Ground-state conditions that use the Hamiltonian: 8 electrons in 6 orbitals of carbonyl sulfide with its O–C–S angle at 105°

Carbonyl sulfide (COS, SMILES O=C=S), with its O–C–S angle set to 105°. It lies in the xy plane. Bond lengths in Å: O–C 1.15; C–S 1.54. We keep 8 electrons in 6 delocalized RHF/6-31G orbitals, named by their main parts, and freeze the other 22. Filled in the mean field: 1 = σ(C–S), 2 = πz(O–C) + πz(C–S), 3 = πz(O–C) − πz(C–S), 4 = p(S). Empty: 5 = πz*(O–C–S), 6 = σ*(C–S).

H = Σ h_pq E_pq + ½ Σ (pq|rs)(E_pq E_rs − δ_qr E_ps), where E_pq = a_p†a_q + b_p†b_q, and a and b annihilate up and down electrons. Our bounds are for this finite model, defined by these rounded integrals, with h_pq = h_qp, (pq|rs) = (qp|rs) = (rs|pq) and all others zero. Repulsion integrals under 4 were replaced by their mean field. All energies are in millihartree.
h11 = −3806, h22 = −3181, h33 = −2879, h44 = −2858, h55 = −2840, h66 = −2731, h14 = −50, h16 = −66, h23 = 71, h25 = 130, h35 = −68, h46 = −10
(11|11) = 662, (11|22) = 381, (11|33) = 379, (11|44) = 373, (11|55) = 479, (11|66) = 513, (22|22) = 588, (22|33) = 344, (22|44) = 261, (22|55) = 450, (22|66) = 320, (33|33) = 398, (33|44) = 378, (33|55) = 358, (33|66) = 388, (44|44) = 474, (44|55) = 312, (44|66) = 412, (55|55) = 484, (55|66) = 401, (66|66) = 489
(12|12) = 23, (13|13) = 26, (14|14) = 18, (15|15) = 45, (16|16) = 109, (23|23) = 79, (25|25) = 103, (26|26) = 8, (34|34) = 20, (35|35) = 85, (36|36) = 20, (45|45) = 7, (46|46) = 25, (56|56) = 27
(11|16) = 98, (11|23) = −53, (11|25) = −95, (11|35) = 39, (11|46) = 9, (22|14) = 19, (22|16) = 55, (22|23) = 111, (22|25) = 52, (22|35) = 115, (22|46) = −6, (33|14) = 6, (33|16) = −26, (33|23) = −14, (33|25) = 14, (33|35) = −32, (44|16) = −55, (44|23) = −44, (44|35) = −65, (44|46) = 4, (55|14) = 9, (55|16) = 79, (55|25) = −56, (55|35) = 65, (66|16) = 11, (66|23) = −51, (66|25) = −48, (66|35) = −21, (66|46) = 5
(12|13) = −21, (12|15) = −29, (12|26) = 8, (12|56) = −22, (13|15) = 22, (13|26) = −4, (13|36) = −11, (13|56) = 22, (14|23) = 5, (14|46) = −17, (15|26) = −16, (15|36) = 9, (15|56) = 28, (16|23) = 4, (16|25) = −49, (16|35) = 60, (23|25) = 66, (23|35) = 50, (23|46) = −4, (24|34) = −5, (25|35) = −4, (25|46) = −4, (26|36) = −7, (26|56) = −8, (34|45) = −10, (36|56) = −5

We want to raise a lower bound on the energy E of the lowest singlet by using that it is an eigenstate, and not just any state. The variational 2-RDM (two-electron reduced density matrix) lower bound, or bootstrap, is a semidefinite program. Its unknowns are the one- and two-body moments (expectation values), and it minimizes ⟨H⟩ under conditions that the true state meets. The moments that it finds, the minimizer, need not be those of any state. They can be taken real, and averaged over spin rotations and the changes of orbitals' signs that leave H unchanged. They obey the sum rules ⟨N⟩ = 8, ⟨E_pq N⟩ = 8⟨E_pq⟩ and ⟨S²⟩ = 0, with ⟨b_p†a_q S₊⟩ = 0 since S₊ = Σ a_p†b_p annihilates a singlet. The usual conditions are ⟨O†O⟩ ≥ 0 for every O that removes two electrons (the P condition), adds two (Q) or moves one (G), and each splits into a singlet and a triplet block by the spin of O. We first tried the removal, attachment and spin-flip conditions below on top of P, Q and G, with thresholds just under the exact ones, but together they closed under 1% of the gap. So, to give them more to do, we start with P and G alone. At each step we try further conditions, going on to larger ones, up to a limit, if none gains much. We shortlist them by their results, and from that list keep the cheapest that gains at least half as much as the best.

For orbital 1, say, α1 = a1†a1, β1 = b1†b1, α1′ = 1 − α1, n1 = E11, m1 = 2 − n1, S1 is its spin, and z1, s1 and d1 project on zero, single and double occupation. A configuration lists the number of electrons in each orbital. The upper bound comes from a trial state, here the lowest singlet eigenvector, at −15234.418. Its main configurations, with their weights rounded down, are 222200 96.0%, 220220 1.4%, 121211 0.69%, 202220 0.56%, 221210 0.33%, 112211 0.27%. Numbers are computed in floating point unless they are called proved. Proved bounds are rounded outwards. Unproved energies and gains can be off by 1 in their last digit, as we round them so that they add up. Working uses the printed numbers, an expectation value given without working uses the unrounded moments, and a 0 may be a small number rounded.

Erdahl's T1 condition is ⟨O†O + OO†⟩ ≥ 0 for any sum O of products of three annihilators. The three-body terms cancel.
If O takes the state into sectors whose energies are all at least E + Δ, then ⟨O†[H, O]⟩ ≥ Δ⟨O†O⟩. With O a combination of single annihilators (removal) or creators (attachment), this is a matrix condition on the two-body moments, as in the extended Koopmans theorem. For spin flips, O is a combination of the a_p†b_q, and we add the same inequality for O†, which cancels the three-body terms.

We need proved thresholds Δ. The trial state proves E ≤ −15234.418, and P, Q, G and all of T1 prove these bounds on the neighbouring sectors, all rounded outwards.
Removing an electron gives a doublet, at least −14853.865. So removal energies are at least −14853.865 − (−15234.418) ≥ 380.
Adding an electron gives a doublet, at least −15112.708. So attachment energies are at least −15112.708 − (−15234.418) ≥ 121.
Flipping a spin gives a triplet, at least −15062.847. So spin-flip energies are at least −15062.847 − (−15234.418) ≥ 171.

Step 1. P and G give −15253.275, which leaves a gap of 18.857. We show a few of the moments, rounded, in units of 10⁻⁴. We mostly pick ones that differ a lot from the trial state's, or that a test below depends on.
moment | meaning | trial state | minimizer
d5 | πz*(O–C–S) doubly occupied | 218 | 545
m4 | holes in p(S) | 14 | 348
n5 | electrons in πz*(O–C–S) | 577 | 1216
m3m4 | holes in orbital 3 times holes in p(S) | 0 | −418
E43² | a pair from orbital 3 to p(S) | 23 | −662
E52² | a pair from orbital 2 to πz*(O–C–S) | −1476 | −2852
E53² | a pair from orbital 3 to πz*(O–C–S) | −2398 | −3255
Against the trial state, the minimizer changes the terms of H that move no electrons by +21.31. Among the others, it saves most on moving a pair from orbital 2 to πz*(O–C–S) (−14.17), then a pair from orbital 3 to πz*(O–C–S) (−7.28), then a pair from σ(C–S) to σ*(C–S) (−5.67).
With K = n5 + n6 electrons excited, ⟨K(K − 1)⟩/⟨K⟩ would be 1 for double excitations alone. It is 0.98 in the trial state and 1.29 in the minimizer, whose excitations come in larger bunches.

The largest Δ at which each condition holds in the trial state is 405 for removal, 126 for attachment and 177 for spin flips, and in the minimizer 408, 141 and 1. That leaves out the eigenvectors of the right-hand side's matrix with eigenvalues under 0.0001.

At each step we search separately for broken removal, attachment and spin-flip inequalities, and reserve up to two numbered tests for them in this step, and up to one in each later step, even if other kinds of test promise more. To find the other numbered tests, we scan thousands of simple inequalities at the minimizer, and pick a few that it breaks, favouring short ones with a large estimated gain. For contrast, we sometimes add one that it meets.

(1) This tests the energy of flipping a spin in orbital 3 and p(S), with O = a3†b4 + a4†b3. We write out the commutator's largest terms, with the moments as plain numbers, and add the others last.
⟨[O†, [H, O]]⟩ = ⟨−78 E53² − 60 E61E53 + 116 E43² + 58 m3m4 − 60 E61E35 + 78 E54² − 43.5 m2m3 + …⟩ = −78(−0.3255) − 60(−0.1532) + 116(−0.0662) + 58(−0.0418) − 60(0.0376) + 78(−0.0263) − 43.5(0.036) + 2.37 ≈ 20.97
⟨O†O + OO†⟩ = ⟨m3 + m4 − m3m4 + (4/3) S3·S4 − 2 E43²⟩ = 0.2735
With Δ = 171, ⟨[O†, [H, O]]⟩ − Δ⟨O†O + OO†⟩ = 20.97 − 171(0.2735) ≈ −25.8, which is impossible. The trial state gives 16.79. Mixing in 25.8/42.59 ≈ 61% of the trial state would repair it, so alone it can close at most that much of the gap.

(2) Let T = S2 + S3 + S4, the spin of orbitals 2, 3 and 4, and X = s4 − s2 − s3. If just 4 is singly occupied, X = 1 and a spin is left over, so T² ≥ ¾. Otherwise X ≤ 0. So T² ≥ ¾X.
⟨T² − ¾X⟩ = ⟨(3/2) s2 + (3/2) s3 + 2 S2·S3 + 2 S2·S4 + 2 S3·S4⟩ = (3/2)(110) + (3/2)(127) + 2(29) + 2(−94) + 2(−79) = 67.5, so it holds. The trial state gives 216.

Braces limit O to some orbitals. We can ask that a few orbitals have a positive reduced density matrix, with only the electron numbers and spins that the other orbitals can complete. Its higher moments are new unknowns, shared with any other condition on those orbitals.
A condition's cost is its number of Lagrange multipliers: one for an equation or inequality, and r(r + 1)/2 for each spin block with r rows, which makes 2034 for P, Q and G. Its least eigenvalue is that of its matrix at the current minimizer, in the moments' units, with a row for each distinct product of operators. Its gain is the rise in the bound when we add it and solve again. A density matrix has a row for each allowed state. Higher moments are chosen to make the least eigenvalue as large as possible, even where kept conditions share them.
To search for good orbitals for a type of condition, we estimate the gains of many choices, solve with up to three of the most promising, and list the best. Other candidates may just take the orbitals of a numbered test. In all we solve with 12 conditions, and list 8.
condition | cost | least eigenvalue | gain
(1) alone | 1 | – | 0.133
density matrix of {2,5} | 15 | −31 | 3.176
removal energies ≥ 380 | 21 | – | 0.000
attachment energies ≥ 121 | 21 | – | 0.000
T1 on {3,4,6} | 37 | −127 | 0.962
triplet Q | 120 | −144 | 6.192
singlet Q | 231 | −535 | 14.419
spin-flip energies ≥ 171 | 666 | – | 3.188
We keep singlet Q, and the gap falls to 4.438.

Step 2.
moment | meaning | trial state | minimizer
m4 | holes in p(S) | 14 | 80
m2n5 | holes in orbital 2 times electrons in πz*(O–C–S) | 268 | 382
m3m4 | holes in orbital 3 times holes in p(S) | 0 | −99
S3·S4 | spin correlation of orbital 3 and p(S) | 0 | −26
E61² | a pair from σ(C–S) to σ*(C–S) | −1036 | −1279
⟨K(K − 1)⟩/⟨K⟩ is 1.25, against 0.98 in the trial state.

(3) This tests the energy of flipping a spin in p(S), with O = a4†b4.
⟨[O†, [H, O]]⟩ = ⟨4 E52E64 + (160/3) S3·S4 + (80/3) E54E43 − (68/3) E61m4 − (40/3) E53m4 + 48 S1·S4 + (136/3) E64E41 + …⟩ = 4(0.0386) + (160/3)(−0.0026) + (80/3)(−0.0018) − (68/3)(0.0018) − (40/3)(−0.0029) + 48(0.0007) + (136/3)(0.0005) + (−0.02) ≈ 0
⟨O†O + OO†⟩ = ⟨m4 − 2 z4⟩ = 0.0031
With Δ = 171, ⟨[O†, [H, O]]⟩ − Δ⟨O†O + OO†⟩ = 0 − 171(0.0031) ≈ −0.53, which is impossible. The trial state gives 0.04.

(4) An odd number of electrons in orbitals 2, 3, 4 and 5 leaves a net spin. With Y = m2 + m3 + m4 − n5 − 1 and T = S2 + S3 + S4 + S5, Y + 2Tz is odd, so its square is at least 1, and averaging over rotations gives 3Y² + 4T² ≥ 3.
⟨Y²⟩ = ⟨1 − m2 − m3 − m4 + 3 n5 + 2 z2 + 2 z3 + 2 z4 + 2 d5 + 2 m2m3 + 2 m2m4 − 2 m2n5 + 2 m3m4 − 2 m3n5 − 2 m4n5⟩ = 10000 − 173 − 470 − 80 + 3(641) + 2(70) + 2(174) + 2(24) + 2(238) + 2(48) + 2(28) − 2(382) + 2(−99) − 2(755) − 2(18) = 9856
⟨T²⟩ = ⟨¾ s2 + ¾ s3 + ¾ s4 + ¾ s5 + 2 S2·S3 + 2 S2·S4 + 2 S2·S5 + 2 S3·S4 + 2 S3·S5 + 2 S4·S5⟩ = ¾(33) + ¾(123) + ¾(31) + ¾(165) + 2(7) + 2(4) + 2(−38) + 2(−26) + 2(−70) + 2(−5) = 8
⟨3Y² + 4T² − 3⟩ = 3(9856) + 4(8) − 30000 = −400, which is impossible. The trial state gives 266. So alone it can close at most 400/666 ≈ 60% of the gap.

The stability condition is ⟨[O†, [H, O]]⟩ ≥ 0 for every combination O of the E_pq, which keeps N and S and so can't lower the energy.
We solve with 13 conditions, and list 9.
condition | cost | least eigenvalue | gain
(4) alone | 1 | – | 0.676
(3) alone | 1 | – | 0.411
attachment energies ≥ 121 | 21 | – | 0.000
removal energies ≥ 380 | 21 | – | 0.000
T1 on {1,4,6} | 37 | −24 | 0.393
density matrix of {1,2,6} | 91 | −3.5 | 1.650
triplet Q | 120 | −36 | 2.666
stability condition | 666 | – | 0.000
spin-flip energies ≥ 171 | 666 | – | 0.518
We keep the density matrix of {1,2,6}, and the gap falls to 2.788.

Step 3.
moment | meaning | trial state | minimizer
m4 | holes in p(S) | 14 | 56
z1 | σ(C–S) empty | 35 | 49
n5n6 | electrons in πz*(O–C–S) times electrons in σ*(C–S) | 115 | 225
S1·S5 | spin correlation of σ(C–S) and πz*(O–C–S) | 21 | 34
E61² | a pair from σ(C–S) to σ*(C–S) | −1036 | −1145
⟨K(K − 1)⟩/⟨K⟩ is 1.21, against 0.98 in the trial state.

(5) The spin of πz*(O–C–S) can couple to σ(C–S) only while that holds one electron, and S1·S5 is −¾ in a singlet and ¼ in a triplet. So S1·S5 ≤ ¼ s1.
⟨¼ s1 − S1·S5⟩ = ¼(92) − 34 = −11, which is impossible. The trial state gives 5.1.

(6) W = S1·S6 − S1·S5 vanishes unless σ(C–S) has an unpaired electron. If only orbital 6 has one too, W ≥ −¾, and if only 5 has, W ≥ −¼. If both have, W is 0 in the quartet and ±½√3 in the doublets. So, rounding down, W ≥ −⅞ s1.
⟨⅞ s1 + S1·S6 − S1·S5⟩ = ⅞(92) + (−64) − 34 = −17.5, which is impossible. The trial state gives 4.9.

We solve with 13 conditions, and list 10.
condition | cost | least eigenvalue | gain
density matrix of {3,4} | 15 | −5.3 | 0.259
density matrix of {1,5} | 15 | −5.3 | 0.072
attachment energies ≥ 121 | 21 | – | 0.000
removal energies ≥ 380 | 21 | – | 0.000
(5) for every choice of orbitals | 30 | – | 0.075
T1 on {1,5,6} | 37 | −9.4 | 0.035
density matrix of {1,5,6} | 91 | −2.7 | 0.697
triplet Q | 120 | −24 | 1.138
(6) for every choice of orbitals | 120 | – | 0.152
spin-flip energies ≥ 171 | 666 | – | 0.087
We keep the density matrix of {1,5,6}, and the gap falls to 2.091.

Step 4.
moment | meaning | trial state | minimizer
m4 | holes in p(S) | 14 | 47
m2n5 | holes in orbital 2 times electrons in πz*(O–C–S) | 268 | 327
n5n6 | electrons in πz*(O–C–S) times electrons in σ*(C–S) | 115 | 189
S2·S5 | spin correlation of orbital 2 and πz*(O–C–S) | −22 | −27
E51E62 | electrons from σ(C–S) to πz*(O–C–S) and from orbital 2 to σ*(C–S) | −32 | 95
Against the trial state, the minimizer changes the terms of H that move no electrons by +2.81. Among the others, it saves most on moving two electrons from σ(C–S) and orbital 2 to πz*(O–C–S) and σ*(C–S) (−1.17), then two electrons from σ(C–S) and orbital 3 to πz*(O–C–S) and σ*(C–S) (−0.83), then a pair from p(S) to σ*(C–S) (−0.81).
⟨K(K − 1)⟩/⟨K⟩ is 1.15, against 0.98 in the trial state.

(7) This tests the spins and occupations of orbital 2 and πz*(O–C–S) with the Q operators u = a2†b5† and v = b2†a5†.
⟨u†u⟩ = ⟨α2′β5′⟩ = ⟨½ m2 − ¼ m2n5 − ⅓ S2·S5⟩ = ½(160) − ¼(327) − ⅓(−27) = 7.25
⟨v†v⟩ = ⟨β2′α5′⟩ = ⟨½ m2 − ¼ m2n5 − ⅓ S2·S5⟩ = ½(160) − ¼(327) − ⅓(−27) = 7.25
⟨u†v⟩ = ⟨−a2†b5†b2a5⟩ = ⟨⅔ S2·S5⟩ = ⅔(−27) = −18
For O = u + v, ⟨O†O⟩ = 7.25 + 7.25 + 2(−18) = −21.5, which is impossible. The trial state gives 5.6.

(8) An odd number of electrons in orbital 2, p(S) and πz*(O–C–S) leaves a net spin. With Y = m2 − m4 − n5 + 1 and T = S2 + S4 + S5, Y + 2Tz is odd, so 3Y² + 4T² ≥ 3.
⟨Y²⟩ = ⟨1 + 3 m2 − m4 − n5 + 2 z2 + 2 z4 + 2 d5 − 2 m2m4 − 2 m2n5 + 2 m4n5⟩ = 10000 + 3(160) − 47 − 611 + 2(59) + 2(17) + 2(231) − 2(26) − 2(327) + 2(15) = 9760
⟨T²⟩ = ⟨¾ s2 + ¾ s4 + ¾ s5 + 2 S2·S4 + 2 S2·S5 + 2 S4·S5⟩ = ¾(42) + ¾(12) + ¾(149) + 2(5) + 2(−27) + 2(−4) ≈ 100
⟨3Y² + 4T² − 3⟩ = 3(9760) + 4(100) − 30000 = −320, which is impossible. The trial state gives 76. So alone it can close at most 320/396 ≈ 81% of the gap.

We solve with 14 conditions, and list 10.
condition | cost | least eigenvalue | gain
(8) alone | 1 | – | 0.150
density matrix of {2,3} | 15 | −2.8 | 0.091
(7) for every choice of orbitals | 15 | – | 0.212
density matrix of {2,5} | 15 | −2.6 | 0.172
removal energies ≥ 380 | 21 | – | 0.000
attachment energies ≥ 121 | 21 | – | 0.000
T1 on {2,3,5} | 37 | −13 | 0.138
(8) for every choice of orbitals | 60 | – | 0.150
triplet Q | 120 | −17 | 0.784
spin-flip energies ≥ 171 | 666 | – | 0.017
We keep triplet Q, and the gap falls to 1.307.

Step 5. The unit is now 10⁻⁵.
moment | meaning | trial state | minimizer
d6 | σ*(C–S) doubly occupied | 385 | 535
z4 | p(S) empty | 65 | 104
S1·S3 | spin correlation of σ(C–S) and orbital 3 | −214 | −136
S2·S4 | spin correlation of orbital 2 and p(S) | 0 | 20
E61² | a pair from σ(C–S) to σ*(C–S) | −10362 | −11270

(9) The spin of orbital 2 can couple to p(S) only while that holds one electron. So S2·S4 ≤ ¼ s4.
⟨¼ s4 − S2·S4⟩ = ¼(10) − 20 = −17.5, which is impossible. The trial state gives 1.3.

T2 is like T1, but for products of a creator followed by two annihilators. T2′ extends T2 by letting each of its two squares add its own single annihilators, on any of the same orbitals, to O. Three sets in braces give the orbitals for each of O's three factors. Doublet or quartet limits O to that spin.
We solve with 27 conditions, and list 12. From a long list like this one we also drop some at random, but never the best of all.
condition | cost | least eigenvalue | gain
density matrix of {2,4} | 15 | −8.9 | 0.013
removal energies ≥ 380 | 21 | – | 0.000
attachment energies ≥ 121 | 21 | – | 0.000
(9) for every choice of orbitals | 30 | – | 0.014
density matrix of {1,3,5} | 91 | −7.6 | 0.131
T1 on {2,3,5,6} | 220 | −54 | 0.028
T2′ on {3,5}†{1,6}{3,5} | 336 | −120 | 0.168
T1 on {2,5}{1,3,5}{1,2,3,6} | 480 | −107 | 0.243
density matrix of {1,3,5,6} | 507 | −13 | 0.438
spin-flip energies ≥ 171 | 666 | – | 0.000
T1 on {1,2,3,5,6} | 875 | −159 | 0.362
quartet T2 on {1,2,3,5,6}†{3,5,6}{1,2,5,6} | 1035 | −203 | 0.857
We keep the density matrix of {1,3,5,6}, and the gap falls to 0.869.

How much does the threshold matter? The least spin-flip energy, from the sectors' lowest eigenvalues, is 176.5. We impose the spin-flip condition with several thresholds, valid or not.
Δ | bound at the start | with our other additions
71 | −15252.600 | −15235.287
171 | −15250.087 | −15235.287
182 | −15248.826 | −15235.232
197 | −15246.039 | −15232.532
277 | over 100 above the trial state | over 100 above the trial state
From Δ = 197 on, a result lies above the trial state's −15234.418. So a threshold that is only guessed can give a false bound.

Our five additions cost 1040. Leaving out each addition in turn would lose 7.491, 0.002, 0.000, 0.967 and 0.438. So the density matrix of {1,5,6} could now be dropped. For comparison, P, Q and G leave 1.772 alone, or 0.032 with all of T2′.

For the conditions that we kept, the Lagrange multipliers write H as a constant plus terms with nonnegative expectation values (a sum-of-squares certificate, too long to print). Rounding them and the trial state, checking in exact arithmetic and rounding the result outwards proves −15235.288 ≤ E ≤ −15234.418.
Evaluating the certificate in the trial state shows where the remaining gap is, rounded so as to add up: 0.040 in P, 0.486 in G, 0.098 in singlet Q, 0.010 in the density matrix of {1,2,6}, 0.010 in the density matrix of {1,5,6}, 0.148 in triplet Q and 0.077 in the density matrix of {1,3,5,6}.